Onsager's bound for 33 line charges in a round harmonic trap

33 classical line charges (or point vortices) move in a plane: 10 of kind A (charge q = 3, stiffness s = 1), 20 of kind B (charge q = 1, stiffness s = 3) and 3 of kind C (charge q = 1, stiffness s = 6). A pair at distance r has the energy −qq′ ln r, and the trap gives each particle qsρ²/2, where ρ is its distance from the centre. A charge 4 of the same sign is fixed at the centre. Enclose the lowest energy E₀.

Bounds are rounded outwards (lower ones down, upper ones up). Percentage gaps come from the printed bounds.

Onsager's idea is to smear each charge over a disc of radius a. By Newton's theorem that can only lower the repulsions, and it adds the self-energy q²(1/8 − ½ ln a). The result is a charged fluid, whose energy is convex in its density, so it can't lie below the fluid's equilibrium.

The fluid. A layer that encloses the charge y balances at ρ² = y/s, and adds (y/2)(1 − ln(y/s)) per unit charge, whose integral is y²(3/8 − ¼ ln(y/s)). Stiffer kinds lie inside, with empty gaps between them.
kind | y | ρ | energy
C | 4 to 7 | 0.816 to 1.08 | 8.865
B | 7 to 27 | 1.528 to 3 | −135.065
A | 27 to 57 | 5.196 to 7.55 | −1738.302
The total is −1864.502.

Smearing also raises a particle's trap energy by (1/4)qsa². The two costs are least at a² = q/s, when the disc has the fluid's density, and then total q²(3/8 − ½ ln a). The table uses the unrounded a.
kind | a | cost each | cost in all
A | 1.7321 | 0.90312 | 9.031
B | 0.5774 | 0.64965 | 12.993
C | 0.4082 | 0.82294 | 2.469
Subtracting 24.493 gives E₀ ≥ −1889.00.

The best of 300 numerical descents gives −1889.00 ≤ E₀ ≤ −1885.08. Its particles lie at these ρ:
kind | fluid | crystal | 2a | median distance to the nearest particle of any kind
A | 5.20–7.55 | 10 at 6.36–6.37 | 3.46 | 3.90
B | 1.53–3.00 | 6 at 1.81–1.97, 4 at 2.17–2.28, 10 at 2.61–2.63 | 1.15 | 0.92
C | 0.82–1.08 | 3 at 0.93–0.94 | 0.82 | 1.26

Overlapping discs account for 1.2% of the gap (uncertified, from unrounded values): 20 BB pairs within 1.15, the closest at 0.91. The rest is the smeared crystal's energy above the fluid's. Relative to Σq² = 113, the gap is 3.5%. Other shapes, each at its best size, do no better:
smearing | lower bound | gap
hollow rings | −1894.46 | 8.3%
Gaussian clouds | −1891.18 | 5.4%
discs of one radius, 1.023 | −1905.6 | 18%